Raising a lower bound one three-body moment at a time: 6 electrons in 5 orbitals of H₂ beside the allyl anion, 1.65 Å apart

H₂ beside the allyl anion, stacked in parallel 1.65 Å apart (atoms 1 to 2 are the first one's). Bond lengths in Å: H1–H2 0.78; C3–C4, C4–C5 1.37. We keep 6 electrons in 5 localized RHF/cc-pVDZ orbitals, and freeze the other 20. Filled in the mean field: 1 = σ(H1–H2), 2 = π(C3–C4), 3 = π(C4–C5). Empty: 4 = π*(C3–C4–C5), 5 = σ*(H1–H2).

Let a_p and b_p remove an up and a down electron from orbital p, and E_pq = a_p†a_q + b_p†b_q. Then H = Σ h_pq E_pq + ½ Σ (pq|rs) (E_pq E_rs − δ_qr E_ps) is defined by these rounded integrals, with h_pq = h_qp and (pq|rs) = (qp|rs) = (rs|pq). Any others are set to zero. That can drop small repulsion integrals, apart from their mean field, which we add to h. With that and the rounding, this H is only a model of the active space. Energies are in millihartree.
h11 = −2038, h22 = −1573, h33 = −1573, h44 = −1354, h55 = −1286, h12 = −114, h13 = −114, h14 = 19, h23 = −98, h24 = 81, h25 = −62, h34 = 81, h35 = 62
(11|11) = 651, (11|22) = 269, (11|33) = 269, (11|44) = 276, (11|55) = 598, (22|22) = 451, (22|33) = 253, (22|44) = 379, (22|55) = 285, (33|33) = 451, (33|44) = 379, (33|55) = 285, (44|44) = 474, (44|55) = 288, (55|55) = 596
(12|12) = 9, (13|13) = 9, (14|14) = 4, (15|15) = 148, (23|23) = 14, (24|24) = 83, (25|25) = 24, (34|34) = 83, (35|35) = 24, (45|45) = 13
(11|12) = 5, (11|13) = 5, (11|14) = 14, (11|24) = −18, (11|25) = 61, (11|34) = −18, (11|35) = −61, (22|12) = 12, (22|13) = 2, (22|14) = −8, (22|15) = 29, (22|23) = 11, (22|24) = 50, (22|25) = −39, (22|34) = −61, (22|35) = −3, (22|45) = −30, (33|12) = 2, (33|13) = 12, (33|14) = −8, (33|15) = −29, (33|23) = 11, (33|24) = −61, (33|25) = 3, (33|34) = 50, (33|35) = 39, (33|45) = 30, (44|12) = 10, (44|13) = 10, (44|14) = −15, (44|23) = 35, (44|24) = −52, (44|25) = −19, (44|34) = −52, (44|35) = 19, (55|12) = 5, (55|13) = 5, (55|14) = 14, (55|23) = −5, (55|24) = −8, (55|25) = 55, (55|34) = −8, (55|35) = −55
(12|13) = −3, (12|14) = −2, (12|15) = 26, (12|34) = −6, (12|45) = 2, (13|14) = −2, (13|15) = −26, (13|24) = −6, (13|45) = −2, (14|23) = −3, (14|24) = 3, (14|25) = 4, (14|34) = 3, (14|35) = −4, (15|24) = 16, (15|25) = −4, (15|34) = −16, (15|35) = −4, (15|45) = 6, (23|24) = −24, (23|34) = −24, (24|25) = −22, (24|34) = 11, (24|35) = −5, (24|45) = −19, (25|34) = 5, (25|35) = −12, (25|45) = 8, (34|35) = 22, (34|45) = 19, (35|45) = 8

E₀ is the lowest energy of this finite-basis H for N↑ = 3 up and N↓ = 3 down electrons. Write u_p = a_p†a_p and d_p = b_p†b_p for the occupations. ⟨H⟩ is linear in the moments, the expectation values of normal-ordered products, which make up the reduced density matrices (RDMs). As H is real, we can take the state to be real, so that a product and its adjoint have the same moment. We also average every state over exchanging up and down, so that ⟨d1⟩ = ⟨u1⟩ and so on. Minimizing ⟨H⟩ over all values of the moments that meet a chosen set of necessary conditions is a semidefinite program, and gives a lower bound (the variational 2-RDM method, or bootstrap).

The N-representability conditions that we impose are:
- Sum rules: ⟨(N↑ − 3)X⟩ = ⟨(N↓ − 3)X⟩ = 0, where X is 1, a_p†a_q or b_p†b_q.
- Products of occupations have the moments of some probability distribution over determinants. Any other moment has the box bounds ±0.5.
- The square O†O has ⟨O†O⟩ ≥ 0 for every real combination O of the operators in a chosen basis, so that their moment matrix ⟨A†B⟩ is positive semidefinite. It has a block for each way of changing N↑ and N↓, up to exchanging them: a†a (with b†b and 1), a†b, aa, ba, a†a†, a†b†, a and a†. Complete blocks give the P (pair), Q (hole pair) and G (particle–hole) conditions.

This H is small enough to diagonalize, so we do that first. To make a trial state, we take the main kets of the exact lowest state, and optimize and round their amplitudes. This trial state, which we don't normalize, gives an upper bound. In its kets, pq creates the singlet pair a_p†b_q† + a_q†b_p†, and pp creates a_p†b_p†.
ψ = 500|11 22 33⟩ − 49|22 33 55⟩ − 48|11 22 44⟩ − 48|11 33 44⟩ − 12|11 22 45⟩ + 12|11 33 45⟩ − 7|11 22 34⟩ − 7|11 22 55⟩ − 7|11 24 33⟩ − 7|11 33 55⟩ + 7|15 22 34⟩ − 7|15 24 33⟩ + 6|11 23 44⟩ + 5|22 44 55⟩ + 5|33 44 55⟩ − 4|11 23 55⟩ − 4|12 33 55⟩ − 4|13 22 55⟩ + 4|14 22 35⟩ − 4|14 25 33⟩ + 3|11 24 35⟩ − 3|11 25 34⟩ − 3|12 33 44⟩ − 3|13 22 44⟩ + 2|15 22 44⟩ − 2|15 33 44⟩
Its energy is U ≈ −5750.368, and its correlation energy, counted from its first ket, is 35. The orbitals hold 1.98, 1.98, 1.98, 0.04 and 0.02 electrons. By the gap we mean U minus the lower bound, and by a gain or loss a rise or fall of the lower bound.

Let T be a product that moves one or two electrons, and let Π project on a pattern of occupations of some spin orbitals that T leaves alone, its spectators. The Cauchy–Schwarz inequality gives |⟨ΠT⟩| ≤ √(⟨ΠT†T⟩⟨ΠTT†⟩), which is the condition from a 2×2 moment matrix. For T = a1†a2, say, T†T = u2(1 − u1) and TT† = u1(1 − u2). So the right side has the probabilities of the determinants that ΠT acts on and leads to, and our distribution gives both. With one spectator for a T that moves two electrons, or two for a T that moves one, the left sides for all the patterns share a single new three-body moment z: the average of T times the spectators' occupations. Each confines z to an interval, and if the intervals don't meet, the minimizer is ruled out.

We start with these operators in the basis:
Complete blocks: a†a, a†b
The bound is then −5763.20.

At each step we add one three-body moment with its inequalities. A candidate's conflict is the highest lower end of its intervals minus the lowest upper end, which is never positive in a true state. We work it out for every new moment whose patterns can all occur. Where it is positive, we shortlist the moments with the largest conflicts, the best by a cheap score that uses ψ, and a few at random. We try each candidate by solving again, and keep the best. Those that we show or work through are picked afterwards: the winner, and a random sample of the others. Choices are made before rounding, and ties or very near ties are broken arbitrarily. Gains, losses and computed bounds follow from the rounded gaps, so a very small gain or loss shows as zero. Moments, matrix entries, weights and other diagnostics are each rounded from unrounded values, so they can disagree in the last digits, or show as zero when small. Numbers are computed in floating point unless they are called proved. Proved bounds are rounded outwards, and the windows between them come from the printed numbers, as do percentages. By the minimizer we mean the optimal moments, taken near their analytic centre if they aren't unique.

Step 1. The gap is 12.83. We try 15 candidates, and show 9.
The off-diagonal moments that lower the minimizer's energy most, relative to ψ, are ⟨a1†b1†b5a5⟩ = −0.120 (−0.097 in ψ; coefficient 296 in ⟨H⟩, counting every term with this moment), ⟨a2†b2†b4a4⟩ = −0.13 (−0.09 in ψ; coefficient 166 in ⟨H⟩), ⟨a3†b3†b4a4⟩ = −0.13 (−0.09 in ψ; coefficient 166 in ⟨H⟩) and ⟨a2†b2†b5a5⟩ = −0.08 (−0.01 in ψ; coefficient 48 in ⟨H⟩).
The minimizer's likeliest determinants, leaving out mirror images, have these probabilities (and in ψ): u1u2u3d1d2d3 0.96 (0.97), u1u2u4d1d3d4 0.0077 (0.0001), u2u3u5d2d3d5 0.0056 (0.0093), u1u2u4d1d2d4 0.0023 (0.0089), u1u3u4d1d3d4 0.0023 (0.0089), u1u4u5d2d4d5 0.0018 (0.0000), u1u4u5d3d4d5 0.0018 (0.0000).
(a) Take T = a1†b1†b5a5 and z = ⟨u4T⟩. The minimizer has ⟨T⟩ = −0.120 (−0.097 in ψ; coefficient 296 in ⟨H⟩).
For u4 = 1, |z| ≤ √(0.0054 × 0.020) = 0.010.
For u4 = 0, |⟨T⟩ − z| ≤ √(0.00608 × 0.96) = 0.076, so −0.196 ≤ z ≤ −0.044.
The conflict is 0.034, and adding z gains 2.37.
(b) Take T = a2†b2†b4a4 and z = ⟨u3T⟩. The minimizer has ⟨T⟩ = −0.130 (−0.09 in ψ; coefficient 166 in ⟨H⟩).
For u3 = 1, |z| ≤ √(0.00544 × 0.97) = 0.073.
For u3 = 0, |⟨T⟩ − z| ≤ √(0.0019 × 0) = 0.000, so −0.130 ≤ z ≤ −0.130.
The conflict is 0.057, and adding z gains 1.97.
Other candidates:
T | spectators | conflict | gain
a1†a2 | u4, d5 | 0.0039 | 0.36
a1†b1†b4a4 | u5 | 0.081 | 0.43
a1†b1†b5a5 | u3 | 0.023 | 1.53
a2†b2†b4a4 | u1 | 0.062 | 1.63
a2†b2†b4a4 | u5 | 0.077 | 2.12
a2†b2†b5a5 | u4 | 0.077 | 1.13
a3†b3†b4a4 | u5 | 0.077 | 2.12
We keep T = a1†b1†b5a5 with spectator u4.

Step 2. The gap is 10.46. We try 15 candidates, and show 7.
Take T = a2†b2†b4a4 and z = ⟨u3T⟩. The minimizer has ⟨T⟩ = −0.128 (−0.094 in ψ; coefficient 166 in ⟨H⟩).
For u3 = 1, |z| ≤ √(0.00614 × 0.96) = 0.077.
For u3 = 0, |⟨T⟩ − z| ≤ √(0.0025 × 0) = 0.000, so −0.128 ≤ z ≤ −0.128.
The conflict is 0.051, and adding z gains 1.78.
Other candidates:
T | spectators | conflict | gain
a1†a2 | d1, d5 | 0.0038 | 0.21
a2†a4 | d2, d4 | 0.00057 | 0.02
a2†b2†b4a4 | u5 | 0.052 | 1.60
a2†b2†b5a4 | d4 | 0.017 | 0.10
a3†b3†b5a4 | d4 | 0.017 | 0.10
a1†b4†b5a5 | d1 | 0.00061 | 0.01
We keep T = a2†b2†b4a4 with spectator u3.

Step 3. The gap is 8.68. We try 16 candidates, and show 7.
Off the diagonal, the energy is lowered most by ⟨a3†b3†b4a4⟩ = −0.116 (−0.094 in ψ; coefficient 166 in ⟨H⟩), ⟨a1†b1†b5a5⟩ = −0.109 (−0.097 in ψ; coefficient 296 in ⟨H⟩), ⟨a2†b2†b4a4⟩ = −0.111 (−0.094 in ψ; coefficient 166 in ⟨H⟩) and ⟨a3†a5⟩ = −0.007 (0.000 in ψ; coefficient 248 in ⟨H⟩).
(a) Take T = a2†a4 and z = ⟨d3d4T⟩. The minimizer has ⟨T⟩ = −0.0129 (−0.0120 in ψ; coefficient 324 in ⟨H⟩), ⟨d3T⟩ = −0.0118 (−0.01216 in ψ; coefficient −244 in ⟨H⟩) and ⟨d4T⟩ = 0.0024 (0.0015 in ψ; coefficient −208 in ⟨H⟩).
For d3 = 1 and d4 = 1, |z| ≤ √(0.0126 × 0.00033) = 0.0020.
For d3 = 1 and d4 = 0, |⟨d3T⟩ − z| ≤ √(0 × 0.97) = 0.0000, so −0.0118 ≤ z ≤ −0.0118.
For d3 = 0 and d4 = 1, |⟨d4T⟩ − z| ≤ √(0.0038 × 0.00121) = 0.0021, so 0.0003 ≤ z ≤ 0.0045.
For d3 = 0 and d4 = 0, |⟨T⟩ − ⟨d3T⟩ − ⟨d4T⟩ + z| ≤ √(0.00033 × 0.0000064) = 0.0000, so 0.0035 ≤ z ≤ 0.0035.
The conflict is 0.0153, and adding z gains 0.05.
(b) Take T = a2†b2†b5a4 and z = ⟨d4T⟩. The minimizer has ⟨T⟩ = 0.035 (0.023 in ψ; coefficient −88 in ⟨H⟩).
For d4 = 1, |z| ≤ √(0.0028 × 0.0012) = 0.002.
For d4 = 0, |⟨T⟩ − z| ≤ √(0 × 0.96) = 0.000, so 0.035 ≤ z ≤ 0.035.
The conflict is 0.033, and adding z gains 0.69.
Other candidates:
T | spectators | conflict | gain
a2†a4 | d2, d3 | 0.016 | 0.08
a1†b1†b4a4 | u2 | 0.029 | 0.09
a1†b1†b4a4 | u5 | 0.039 | 0.26
a2†b3†b5a5 | d4 | 0.022 | 0.14
a3†b3†b5a4 | d4 | 0.028 | 0.25
We keep T = a2†b2†b5a4 with spectator d4.

Step 4. The gap is 7.99. We try 16 candidates, and show 7.
The minimizer's likeliest determinants, leaving out mirror images, have these probabilities (and in ψ): u1u2u3d1d2d3 0.96 (0.97), u2u3u5d2d3d5 0.011 (0.0093), u1u3u4d1d3d4 0.010 (0.0089), u1u2u4d1d2d4 0.0090 (0.0089), u1u4u5d2d4d5 0.0012 (0.0000), u1u2u4d1d3d4 0.0011 (0.0001), u1u2u3d1d2d4 0.0008 (0.0002).
(a) Take T = a3†b3†b5a5 and z = ⟨u4T⟩. The minimizer has ⟨T⟩ = −0.045 (−0.014 in ψ; coefficient 48 in ⟨H⟩).
For u4 = 1, |z| ≤ √(0.0026 × 0.010) = 0.005.
For u4 = 0, |⟨T⟩ − z| ≤ √(0 × 0.96) = 0.000, so −0.045 ≤ z ≤ −0.045.
The conflict is 0.040, and adding z gains 0.50.
(b) Take T = a1†b5†b3a2 and z = ⟨u4T⟩. The minimizer has ⟨T⟩ = 0.00025 (0.00000 in ψ; coefficient 0 in ⟨H⟩).
For u4 = 1, |z| ≤ √(0 × 0.0015) = 0.00000.
For u4 = 0, |⟨T⟩ − z| ≤ √(0 × 0.00031) = 0.00000, so 0.00025 ≤ z ≤ 0.00025.
The conflict is 0.00025, and adding z gains 0.00.
Other candidates:
T | spectators | conflict | gain
a1†a2 | u3, d1 | 0.0077 | 0.39
a1†a2 | d2, d3 | 0.0071 | 0.14
a2†a4 | d2, d3 | 0.015 | 0.20
a1†b1†b4a4 | u2 | 0.024 | 0.07
a2†b4†b2a5 | d1 | 0.00046 | 0.02
We keep T = a3†b3†b5a5 with spectator u4.

Step 5. The gap is 7.49. We try 16 candidates, and show 7.
Off the diagonal, the energy is lowered most by ⟨a3†b3†b4a4⟩ = −0.112 (−0.094 in ψ; coefficient 166 in ⟨H⟩), ⟨a1†b1†b5a5⟩ = −0.106 (−0.097 in ψ; coefficient 296 in ⟨H⟩), ⟨a2†b2†b4a4⟩ = −0.109 (−0.094 in ψ; coefficient 166 in ⟨H⟩) and ⟨a2†a5⟩ = 0.008 (0.000 in ψ; coefficient −248 in ⟨H⟩).
(a) Take T = a2†b2†b5a5 and z = ⟨u1T⟩. The minimizer has ⟨T⟩ = −0.047 (−0.014 in ψ; coefficient 48 in ⟨H⟩).
For u1 = 1, |z| ≤ √(0.00067 × 0.97) = 0.025.
For u1 = 0, |⟨T⟩ − z| ≤ √(0.0018 × 0) = 0.000, so −0.047 ≤ z ≤ −0.047.
The conflict is 0.022, and adding z gains 0.15.
(b) Take T = a1†b5†b3a4 and z = ⟨u2T⟩. The minimizer has ⟨T⟩ = 0.00050 (0.00020 in ψ; coefficient −16 in ⟨H⟩).
For u2 = 1, |z| ≤ √(0 × 0.00037) = 0.00000.
For u2 = 0, |⟨T⟩ − z| ≤ √(0 × 0) = 0.00000, so 0.00050 ≤ z ≤ 0.00050.
The conflict is 0.00050, and adding z gains 0.02.
Other candidates:
T | spectators | conflict | gain
a2†a4 | d4, d5 | 0.016 | 0.04
a1†b2†b4a5 | d5 | 0.024 | 0.12
a2†b2†b5a5 | u4 | 0.042 | 0.42
a1†b3†b2a2 | d1 | 0.0021 | 0.02
a2†b3†b5a5 | u4 | 0.026 | 0.12
We keep T = a2†b2†b5a5 with spectator u4.

Step 6. The gap is 7.07. We try 15 candidates, and show 8.
(a) Take T = a2†b3†b5a5 and z = ⟨d4T⟩. The minimizer has ⟨T⟩ = 0.033 (0.008 in ψ; coefficient −48 in ⟨H⟩).
For d4 = 1, |z| ≤ √(0.0018 × 0.0015) = 0.002.
For d4 = 0, |⟨T⟩ − z| ≤ √(0.000010 × 0.96) = 0.003, so 0.030 ≤ z ≤ 0.036.
The conflict is 0.028, and adding z gains 0.18.
(b) Take T = a3†b3†b5a4 and z = ⟨d4T⟩. The minimizer has ⟨T⟩ = −0.035 (−0.023 in ψ; coefficient 88 in ⟨H⟩).
For d4 = 1, |z| ≤ √(0.0025 × 0) = 0.000.
For d4 = 0, |⟨T⟩ − z| ≤ √(0.000010 × 0.96) = 0.003, so −0.038 ≤ z ≤ −0.032.
The conflict is 0.032, and adding z gains 0.34.
Other candidates:
T | spectators | conflict | gain
a1†a2 | u3, d4 | 0.0065 | 0.21
a1†a3 | u4, d2 | 0.0037 | 0.20
a2†a4 | d2, d3 | 0.0082 | 0.19
a2†a4 | d4, d5 | 0.014 | 0.02
a1†b1†b4a4 | u5 | 0.033 | 0.21
a1†b2†b4a5 | d5 | 0.017 | 0.03
We keep T = a3†b3†b5a4 with spectator d4.

Step 7. The gap is 6.73. We try 16 candidates, and show 9.
Off the diagonal, the energy is lowered most by ⟨a3†b3†b4a4⟩ = −0.112 (−0.094 in ψ; coefficient 166 in ⟨H⟩), ⟨a2†b2†b4a4⟩ = −0.108 (−0.094 in ψ; coefficient 166 in ⟨H⟩), ⟨a1†b1†b5a5⟩ = −0.104 (−0.097 in ψ; coefficient 296 in ⟨H⟩) and ⟨a2†a5⟩ = 0.006 (0.000 in ψ; coefficient −248 in ⟨H⟩).
The minimizer's likeliest determinants, leaving out mirror images, have these probabilities (and in ψ): u1u2u3d1d2d3 0.96 (0.97), u1u3u4d1d3d4 0.011 (0.0089), u2u3u5d2d3d5 0.010 (0.0093), u1u2u4d1d2d4 0.0095 (0.0089), u1u2u4d1d3d4 0.0020 (0.0001), u3u4u5d3d4d5 0.0010 (0.0001), u1u3u5d1d4d5 0.0007 (0.0000).
(a) Take T = a2†a4 and z = ⟨u3d4T⟩. The minimizer has ⟨T⟩ = −0.0131 (−0.0120 in ψ; coefficient 324 in ⟨H⟩), ⟨u3T⟩ = −0.0126 (−0.0120 in ψ; coefficient −148 in ⟨H⟩) and ⟨d4T⟩ = 0.0024 (0.0015 in ψ; coefficient −208 in ⟨H⟩).
For u3 = 1 and d4 = 1, |z| ≤ √(0.0140 × 0.00031) = 0.0021.
For u3 = 1 and d4 = 0, |⟨u3T⟩ − z| ≤ √(0.0000645 × 0.97) = 0.0079, so −0.0205 ≤ z ≤ −0.0047.
For u3 = 0 and d4 = 1, |⟨d4T⟩ − z| ≤ √(0.0014 × 0.00076) = 0.0010, so 0.0014 ≤ z ≤ 0.0034.
For u3 = 0 and d4 = 0, |⟨T⟩ − ⟨u3T⟩ − ⟨d4T⟩ + z| ≤ √(0.0010 × 0.0000020) = 0.0000, so 0.0029 ≤ z ≤ 0.0029.
The conflict is 0.0076, and adding z gains 0.01.
(b) Take T = a3†b3†b4a4 and z = ⟨u2T⟩. The minimizer has ⟨T⟩ = −0.1121 (−0.094 in ψ; coefficient 166 in ⟨H⟩).
For u2 = 1, |z| ≤ √(0.01039 × 0.9683) = 0.1003.
For u2 = 0, |⟨T⟩ − z| ≤ √(0.00094 × 0) = 0.0000, so −0.1121 ≤ z ≤ −0.1121.
The conflict is 0.0118, and adding z gains 0.49.
Other candidates:
T | spectators | conflict | gain
a1†a3 | d1, d2 | 0.0035 | 0.15
a2†a3 | u1, d3 | 0.00077 | 0.02
a1†b1†b4a4 | u2 | 0.032 | 0.06
a2†b2†b5a4 | u5 | 0.015 | 0.03
a1†b3†b4a5 | u4 | 0.013 | 0.04
a1†b3†b4a5 | d5 | 0.013 | 0.02
a2†b3†b5a5 | d4 | 0.016 | 0.08
We keep T = a3†b3†b4a4 with spectator u2.

Step 8. The gap is 6.24. We try 16 candidates, and show 9.
(a) Take T = a1†a2 and z = ⟨u4d2T⟩. The minimizer has ⟨T⟩ = 0.0046 (0.0020 in ψ; coefficient −456 in ⟨H⟩), ⟨u4T⟩ = 0.0002 (0.0008 in ψ; coefficient 28 in ⟨H⟩) and ⟨d2T⟩ = 0.0021 (0.0009 in ψ; coefficient 48 in ⟨H⟩).
For u4 = 1 and d2 = 1, |z| ≤ √(0.00074 × 0.0020) = 0.0012.
For u4 = 1 and d2 = 0, |⟨u4T⟩ − z| ≤ √(0.00073 × 0.0120) = 0.0030, so −0.0028 ≤ z ≤ 0.0032.
For u4 = 0 and d2 = 1, |⟨d2T⟩ − z| ≤ √(0.010 × 0.0000016) = 0.0001, so 0.0020 ≤ z ≤ 0.0022.
For u4 = 0 and d2 = 0, |⟨T⟩ − ⟨u4T⟩ − ⟨d2T⟩ + z| ≤ √(0 × 0.00082) = 0.0000, so −0.0023 ≤ z ≤ −0.0023.
The conflict is 0.0043, and adding z gains 0.26.
(b) Take T = a1†a3 and z = ⟨u2d4T⟩. The minimizer has ⟨T⟩ = 0.0046 (0.0020 in ψ; coefficient −456 in ⟨H⟩), ⟨u2T⟩ = 0.0072 (0.002 in ψ; coefficient 8 in ⟨H⟩) and ⟨d4T⟩ = 0.0005 (0.0010 in ψ; coefficient 40 in ⟨H⟩).
For u2 = 1 and d4 = 1, |z| ≤ √(0.00026 × 0.0128) = 0.0018.
For u2 = 1 and d4 = 0, |⟨u2T⟩ − z| ≤ √(0.010 × 0.00010) = 0.0010, so 0.0062 ≤ z ≤ 0.0082.
For u2 = 0 and d4 = 1, |⟨d4T⟩ − z| ≤ √(0.0011 × 0.00079) = 0.0009, so −0.0004 ≤ z ≤ 0.0014.
For u2 = 0 and d4 = 0, |⟨T⟩ − ⟨u2T⟩ − ⟨d4T⟩ + z| ≤ √(0.00014 × 0.0012) = 0.0004, so 0.0027 ≤ z ≤ 0.0035.
The conflict is 0.0048, and adding z gains 0.14.
Other candidates:
T | spectators | conflict | gain
a1†a2 | u3, d4 | 0.0049 | 0.14
a1†a3 | u2, d5 | 0.0048 | 0.18
a2†a3 | d3, d4 | 0.0019 | 0.08
a3†a4 | d4, d5 | 0.0092 | 0.00
a1†b1†b4a4 | u2 | 0.011 | 0.01
a1†b3†b4a5 | u4 | 0.022 | 0.06
a1†b5†b3a3 | u5 | 0.00066 | 0.00
We keep T = a1†a2 with spectators u4 and d2.

Step 9. The gap is 5.98. We try 15 candidates, and show 9.
Off the diagonal, the energy is lowered most by ⟨a3†b3†b4a4⟩ = −0.108 (−0.094 in ψ; coefficient 166 in ⟨H⟩), ⟨a2†b2†b4a4⟩ = −0.107 (−0.094 in ψ; coefficient 166 in ⟨H⟩), ⟨a1†b1†b5a5⟩ = −0.103 (−0.097 in ψ; coefficient 296 in ⟨H⟩) and ⟨a1†a3⟩ = 0.0052 (0.0020 in ψ; coefficient −456 in ⟨H⟩).
(a) Take T = a1†a3 and z = ⟨u2d4T⟩. The minimizer has ⟨T⟩ = 0.0052 (0.0020 in ψ; coefficient −456 in ⟨H⟩), ⟨u2T⟩ = 0.0085 (0.002 in ψ; coefficient 8 in ⟨H⟩) and ⟨d4T⟩ = 0.0003 (0.0010 in ψ; coefficient 40 in ⟨H⟩).
For u2 = 1 and d4 = 1, |z| ≤ √(0.00043 × 0.0124) = 0.0023.
For u2 = 1 and d4 = 0, |⟨u2T⟩ − z| ≤ √(0.0099 × 0.00041) = 0.0020, so 0.0065 ≤ z ≤ 0.0105.
For u2 = 0 and d4 = 1, |⟨d4T⟩ − z| ≤ √(0.00062 × 0.00086) = 0.0007, so −0.0004 ≤ z ≤ 0.0010.
For u2 = 0 and d4 = 0, |⟨T⟩ − ⟨u2T⟩ − ⟨d4T⟩ + z| ≤ √(0.00036 × 0.0012) = 0.0007, so 0.0029 ≤ z ≤ 0.0043.
The conflict is 0.0055, and adding z gains 0.21.
(b) Take T = a2†b2†b5a4 and z = ⟨u5T⟩. The minimizer has ⟨T⟩ = 0.028 (0.023 in ψ; coefficient −88 in ⟨H⟩).
For u5 = 1, |z| ≤ √(0.0020 × 0.000022) = 0.000.
For u5 = 0, |⟨T⟩ − z| ≤ √(0.000023 × 0.96) = 0.005, so 0.023 ≤ z ≤ 0.033.
The conflict is 0.023, and adding z gains 0.04.
Other candidates:
T | spectators | conflict | gain
a1†a3 | d1, d2 | 0.0057 | 0.33
a2†a4 | d4, d5 | 0.015 | 0.01
a1†a5†a4a2 | d2 | 0.0012 | 0.10
a1†b3†b4a5 | u4 | 0.022 | 0.07
a1†b3†b4a5 | d5 | 0.018 | 0.03
a2†b3†b5a5 | u4 | 0.0086 | 0.02
a3†b3†b5a4 | u5 | 0.024 | 0.06
We keep T = a1†a3 with spectators d1 and d2.

Step 10. The gap is 5.65. We try 14 candidates, and show 8.
The minimizer's likeliest determinants, leaving out mirror images, have these probabilities (and in ψ): u1u2u3d1d2d3 0.96 (0.97), u1u2u4d1d2d4 0.011 (0.0089), u1u3u4d1d3d4 0.011 (0.0089), u2u3u5d2d3d5 0.010 (0.0093), u1u3u5d1d4d5 0.0008 (0.0000), u2u4u5d2d4d5 0.0005 (0.0001), u1u2u5d1d4d5 0.0005 (0.0000).
(a) Take T = a1†b1†b4a4 and z = ⟨u5T⟩. The minimizer has ⟨T⟩ = −0.032 (0.000 in ψ; coefficient 8 in ⟨H⟩).
For u5 = 1, |z| ≤ √(0.0010 × 0.000015) = 0.000.
For u5 = 0, |⟨T⟩ − z| ≤ √(0 × 0.96) = 0.000, so −0.032 ≤ z ≤ −0.032.
The conflict is 0.032, and adding z gains 0.13.
(b) Take T = a1†b3†b4a5 and z = ⟨u4T⟩. The minimizer has ⟨T⟩ = 0.023 (0.014 in ψ; coefficient −64 in ⟨H⟩).
For u4 = 1, |z| ≤ √(0.0013 × 0.00034) = 0.001.
For u4 = 0, |⟨T⟩ − z| ≤ √(0 × 0.96) = 0.000, so 0.023 ≤ z ≤ 0.023.
The conflict is 0.022, and adding z gains 0.07.
Other candidates:
T | spectators | conflict | gain
a1†a2 | u3, d5 | 0.0030 | 0.10
a1†a3 | u4, d3 | 0.0034 | 0.19
a1†b2†b5a4 | d4 | 0.015 | 0.01
a2†b2†b5a4 | u5 | 0.020 | 0.05
a2†b3†b5a5 | d4 | 0.0080 | 0.02
a1†b4†b3a5 | d1 | 0.00056 | 0.00
We keep T = a1†a3 with spectators u4 and d3.

With 10 three-body moments, the bound is −5755.83 and the gap is 5.46. We stop here to keep the program small. This is what each of the earlier moments is now worth:
T | spectators | gain when added | loss if removed now
a1†b1†b5a5 | u4 | 2.37 | 2.75
a2†b2†b4a4 | u3 | 1.78 | 0.38
a2†b2†b5a4 | d4 | 0.69 | 0.71
a3†b3†b5a5 | u4 | 0.50 | 0.40
a2†b2†b5a5 | u4 | 0.42 | 0.46
a3†b3†b5a4 | d4 | 0.34 | 0.74
a3†b3†b4a4 | u2 | 0.49 | 0.45
a1†a2 | u4, d2 | 0.26 | 0.46
a1†a3 | d1, d2 | 0.33 | 0.10
For comparison, complete P, Q and G conditions with our distribution over determinants but none of these inequalities would leave a gap of 2.437. Adding the T1 and T2 conditions as well, ⟨O†O + OO†⟩ ≥ 0 for every cubic O, would leave 0.201.

The sum-of-squares certificate for the conditions that we chose, rounded to rational numbers and verified in exact arithmetic, proves E₀ ≥ −5755.83.

With the trial state, we have proved −5755.83 ≤ E₀ ≤ −5750.36, a window of 5.47, or 16% of ψ's correlation energy. Our earlier diagonalization gave E₀ ≈ −5750.57, so the lower bound is off by 5.26 and the upper by 0.21.